Density-matrix bounds for methanethiol (CH₃SH) as the C–S bond stretches, (6e, 6o)

The model geometry is Cs, with these bond lengths in Å: C–S 1.81; C–H1, C–H3 1.09; C–H2 1.09; S–H4 1.35. Angles: H2–C–S 106°, H1–C–S 112°, H4–S–C 97°. Dihedrals: H1–C–S–H4 62°, H2–C–S–H4 180°. From there C–S is set to r = 1.5, 1.81, 2.2, 2.6, 3.1, 3.6 and 4.5 Å, the pieces moving rigidly. At each point H is the Coulomb Hamiltonian of 6 electrons in the 6 natural orbitals of a ¹A′ CASSCF/cc-pVDZ solution, with 10 inner orbitals (7 a′, 3 a″) kept full. This finite model is defined by its integrals in double precision, and its lower bounds say nothing about the continuum.

Orbitals at 1.81 Å (Cs labels; main atomic weights):
1 (a′): σ(C–H2); C 2p 42%, H2 1s 37%
2 (a′): σ(C–S, S–H4); S 3p 55%, H4 1s 21%
3 (a′): σ(C–S, S–H4); S 3p 44%, C 2p 28%
4 (a′): σ*(C–S); S 3p 42%, C 2p 33%
5 (a′): σ*(S–H4); H4 1s 50%, S 3p 35%
6 (a′): σ*(C–H2); H2 1s 51%, C 2p 32%

E(r) is H's lowest singlet eigenvalue, in millihartree (mEh) from −437.725 hartree. The correlation energy will mean its depth below the restricted Hartree–Fock solution of H that is reached from Φ, the closed-shell determinant of these orbitals with most weight in that state. How do the lower bounds hold up along this path, and do MP2 or coupled cluster fall below them?

Energy bounds are rounded outwards (lower ones down, upper ones up), and MP2, CCSD and CCSD(T) energies towards E. The bounds' gaps, and the percentages that follow, come from the printed numbers, and are rounded up where marked ≤.

⟨H⟩ is linear in the one- and two-electron density matrices (the moments), so its minimum under conditions that every state obeys is a lower bound, here certified in interval arithmetic. The minimizing moments are called the optimum. With annihilators a, occupations n = a†a and their total N, ⟨B†B⟩ ≥ 0 for any linear combination B of monomials aa (D), a†a† (Q) or a†a (G). For aaa (T1) or a†aa (T2), the three-electron terms cancel in ⟨B†B + BB†⟩ ≥ 0. The moments are spin-invariant, and obey the sum rules ⟨X(N − 6)⟩ = ⟨XS_z⟩ = 0 for X = 1 or a†a.

Full CI gives the trial state Ψ (¹A′), which is numerically exact, so the gaps below are the lower bounds' own slack.
r | natural occupations | weight of Φ | correlation energy | E ≤
1.5 Å | 1.99 1.98 1.98 0.02 0.02 0.01 | 0.97 | 45.6 | 27.671
1.81 Å | 1.98 1.98 1.97 0.02 0.02 0.02 | 0.97 | 52.1 | −51.851
2.2 Å | 1.98 1.98 1.93 0.07 0.02 0.02 | 0.94 | 64.5 | −28.675
2.6 Å | 1.98 1.98 1.81 0.19 0.02 0.02 | 0.88 | 84.8 | 11.164
3.1 Å | 1.98 1.97 1.55 0.45 0.03 0.02 | 0.76 | 122 | 41.713
3.6 Å | 1.98 1.97 1.30 0.70 0.03 0.02 | 0.63 | 162 | 52.978
4.5 Å | 1.98 1.97 1.08 0.92 0.03 0.02 | 0.53 | 211 | 56.879

Lower bounds, with each gap as a share of the correlation energy:
r | DQ | DQG | DQG+T1 | DQG+T1+T2
1.5 Å | −33.7 (135%) | 24.80 (6.3%) | 27.362 (0.68%) | 27.645 (0.057%)
1.81 Å | −121.9 (134%) | −54.52 (5.1%) | −52.178 (0.63%) | −51.892 (0.079%)
2.2 Å | −117.2 (137%) | −31.49 (4.4%) | −29.072 (0.62%) | −28.719 (0.068%)
2.6 Å | −257 (316%) | 8.14 (3.6%) | 10.762 (0.47%) | 11.132 (0.038%)
3.1 Å | −388 (352%) | 38.87 (2.3%) | 41.507 (0.17%) | 41.697 (0.013%)
3.6 Å | −489 (335%) | 50.77 (1.4%) | 52.889 (0.055%) | 52.971 (0.0043%)
4.5 Å | −629 (325%) | 55.557 (0.63%) | 56.858 (0.010%) | 56.877 (≤ 0.00095%)
mean seconds | 0.04 | 0.09 | 0.2 | 1.1

Next is the DQG optimum, uncertified. An eigenvalue is the least value of a condition's mean square over B with coefficients of norm 1 (– if above −10⁻⁵).
r | DQG gap | largest difference from Ψ's occupations | T1 eigenvalue | T2 eigenvalue | gap closed by T1
1.5 Å | 2.871 | 0.0020 | −0.0021 | −0.0031 | 89%
1.81 Å | 2.669 | 0.0026 | −0.0031 | −0.0059 | 88%
2.2 Å | 2.815 | 0.0028 | −0.0043 | −0.0072 | 86%
2.6 Å | 3.024 | 0.0021 | −0.0052 | −0.0077 | 87%
3.1 Å | 2.843 | 0.0063 | −0.0063 | −0.0090 | 93%
3.6 Å | 2.208 | 0.017 | −0.0062 | −0.0087 | 96%
4.5 Å | 1.322 | 0.021 | −0.0064 | −0.0088 | 98%

At 1.81 Å, Ψ has the leading weights |222000⟩ 0.967, |022002⟩ 0.0055, |220200⟩ 0.0044 (digits are occupations of that point's natural orbitals, in order). The DQG optimum violates T1, for example on orbitals 1 [σ(C–H2)], 2, 3 [σ(C–S, S–H4)], 4 [σ*(C–S)], 5 [σ*(S–H4)] and 6 [σ*(C–H2)]. Take B₁ = a₆↑a₃↑a₂↑, B₂ = a₄↑a₃↑a₁↑ and B₃ = a₅↑a₃↑a₂↑ (braces are anticommutators).
rounded mean of | Ψ | DQG
{B₁†, B₁} = n₂↑n₃↑n₆↑ + (1−n₂↑)(1−n₃↑)(1−n₆↑) = 1 − n₂↑ − n₃↑ − n₆↑ + n₂↑n₃↑ + n₂↑n₆↑ + n₃↑n₆↑ | 0.00754 | 0.00513
{B₂†, B₂} = n₁↑n₃↑n₄↑ + (1−n₁↑)(1−n₃↑)(1−n₄↑) | 0.00424 | 0.00454
{B₃†, B₃} = n₂↑n₃↑n₅↑ + (1−n₂↑)(1−n₃↑)(1−n₅↑) | 0.00104 | 0.00038
{B₁†, B₂} = [n₃↑ + (1−n₃↑)]a†₂↑a†₆↑a₄↑a₁↑ = a†₂↑a†₆↑a₄↑a₁↑ | −0.00318 | −0.00385
{B₁†, B₃} = [n₂↑n₃↑ − (1−n₂↑)(1−n₃↑)]a†₆↑a₅↑ = −(1 − n₂↑ − n₃↑)a†₆↑a₅↑ | −0.00115 | −0.00084
{B₂†, B₃} = [n₃↑ + (1−n₃↑)]a†₁↑a†₄↑a₅↑a₂↑ = a†₁↑a†₄↑a₅↑a₂↑ | 0.00006 | −0.00115
For B = B₁ + B₂ + B₃, the last column gives ⟨B†B + BB†⟩ = 0.00513 + 0.00454 + 0.00038 − 2×0.00385 − 2×0.00084 − 2×0.00115 = −0.00163, against 0.00428 in Ψ. Alone, this 3×3 block gives E ≥ −54.49, closing 1.1% of the gap.

That optimum also violates T2, for example on orbitals 2, 3 [σ(C–S, S–H4)], 4 [σ*(C–S)] and 5 [σ*(S–H4)]. Take B₁ = a†₄↓a₅↑a₃↓ and B₂ = a†₅↓a₅↑a₂↓.
rounded mean of | Ψ | DQG
{B₁†, B₁} = n₃↓(1−n₄↓)n₅↑ + (1−n₃↓)n₄↓(1−n₅↑) = n₄↓ − n₃↓n₄↓ + n₃↓n₅↑ − n₄↓n₅↑ | 0.01371 | 0.01259
{B₂†, B₂} = n₂↓n₅↑(1−n₅↓) + (1−n₂↓)(1−n₅↑)n₅↓ | 0.00086 | 0.00016
{B₁†, B₂} = −[n₅↑ + (1−n₅↑)]a†₃↓a†₅↓a₄↓a₂↓ = −a†₃↓a†₅↓a₄↓a₂↓ | 0.00227 | 0.00281
In the last column the cross term's size exceeds the Cauchy–Schwarz limit √(0.01259×0.00016) = 0.00142. For B = B₁ − 3B₂, ⟨B†B + BB†⟩ = 0.01259 + 9×0.00016 − 6×0.00281 = −0.00283, against 0.00783 in Ψ. Alone, this 2×2 block gives E ≥ −54.50, closing 0.7% of the gap.

At 2.6 Å, where the DQG gap is largest in mEh, Ψ has the leading weights |222000⟩ 0.883, |220200⟩ 0.093, |202020⟩ 0.010. The DQG optimum violates T1, for example on orbitals 2 [σ(S–H4)], 3 [σ(C–S)] and 5 [σ*(S–H4)]. For B = a₅↓a₃↑a₂↑, {B†, B} = n₂↑n₃↑n₅↓ + (1−n₂↑)(1−n₃↑)(1−n₅↓) = 1 − n₂↑ − n₃↑ − n₅↓ + n₂↑n₃↑ + n₂↑n₅↓ + n₃↑n₅↓ has the rounded mean 0.000 in Ψ, but −0.002 in that optimum. Alone, this inequality gives E ≥ 8.30, closing 5.3% of the gap.

That optimum also violates T2, for example on orbitals 2 [σ(S–H4)], 4 [σ*(C–S)] and 5 [σ*(S–H4)]. For B = a†₄↓a₅↑a₂↓, {B†, B} = n₂↓(1−n₄↓)n₅↑ + (1−n₂↓)n₄↓(1−n₅↑) = n₄↓ − n₂↓n₄↓ + n₂↓n₅↑ − n₄↓n₅↑ has the rounded mean 0.000 in Ψ, but −0.002 in that optimum. Alone, this inequality gives E ≥ 8.29, closing 5.0% of the gap.

At 4.5 Å, Ψ has the leading weights |222000⟩ 0.526, |220200⟩ 0.451, |202020⟩ 0.0064. The DQG optimum violates T2, for example on orbitals 2 [σ(S–H4)], 3 [σ(C–S)], 4 [σ*(C–S)] and 5 [σ*(S–H4)]. Take B₁ = a†₃↑a₅↑a₂↑ and B₂ = a†₄↓a₅↓a₂↑.
rounded mean of | Ψ | DQG
{B₁†, B₁} = n₂↑(1−n₃↑)n₅↑ + (1−n₂↑)n₃↑(1−n₅↑) = n₃↑ − n₂↑n₃↑ + n₂↑n₅↑ − n₃↑n₅↑ | 0.0009 | 0.0011
{B₂†, B₂} = n₂↑(1−n₄↓)n₅↓ + (1−n₂↑)n₄↓(1−n₅↓) | 0.0003 | −0.0006
{B₁†, B₂} = −[n₂↑ + (1−n₂↑)]a†₄↓a†₅↑a₅↓a₃↑ = −a†₄↓a†₅↑a₅↓a₃↑ | 0.0000 | −0.0022
The last column's −0.0006 for B₂ is already impossible, and the cross term makes it worse. For B = B₁ + B₂, ⟨B†B + BB†⟩ = 0.0011 − 0.0006 − 2×0.0022 = −0.0039, against 0.0012 in Ψ. Alone, this 2×2 block, the better of two tried, gives E ≥ 55.619, closing 4.7% of the gap.

MP2, CCSD (iterated from the CISD amplitudes) and CCSD(T) are floating-point values for the same H, on the restricted Hartree–Fock solution that Φ relaxes to. A value below a lower bound is marked with the first rung that shows it. Unmarked values lie above E.
r | HOMO–LUMO gap (hartree) | MP2 | CCSD | CCSD(T)
1.5 Å | 1.00 | 41.3 | 27.742 | 27.695
1.81 Å | 0.96 | −35.6 | −51.754 | −51.815
2.2 Å | 0.64 | −6.4 | −28.47 | −28.597
2.6 Å | 0.44 | 44.4 | 11.55 | 11.270
3.1 Å | 0.30 | 94.1 | 42.27 | 41.620 < DQG+T1+T2
3.6 Å | 0.22 | 119.6 | 53.50 | 52.32 < DQG+T1
4.5 Å | 0.15 | 113.6 | 57.19 | 55.19 < DQG
CCSD(T) is below this H's exact energy at 3.1 Å, 3.6 Å and 4.5 Å, at 4.5 Å by at least 56.877 − 55.19 = 1.687 mEh (0.80% of the correlation energy).

One point's lower bound and another's upper bound enclose E(4.5 Å) − E(1.81 Å), which the trial energies put at 108.73.
conditions | at least | at most | width over that
DQG | 55.557 − (−51.851) = 107.408 | 56.879 − (−54.52) = 111.399 | 3.7%
DQG+T1 | 56.858 − (−51.851) = 108.709 | 56.879 − (−52.178) = 109.057 | 0.32%
DQG+T1+T2 | 56.877 − (−51.851) = 108.728 | 56.879 − (−51.892) = 108.771 | 0.040%
DQG proves that 1.81 Å is the lowest of these points in this orbital space, whereas DQ cannot rule out 2.2 Å, 2.6 Å, 3.1 Å, 3.6 Å or 4.5 Å.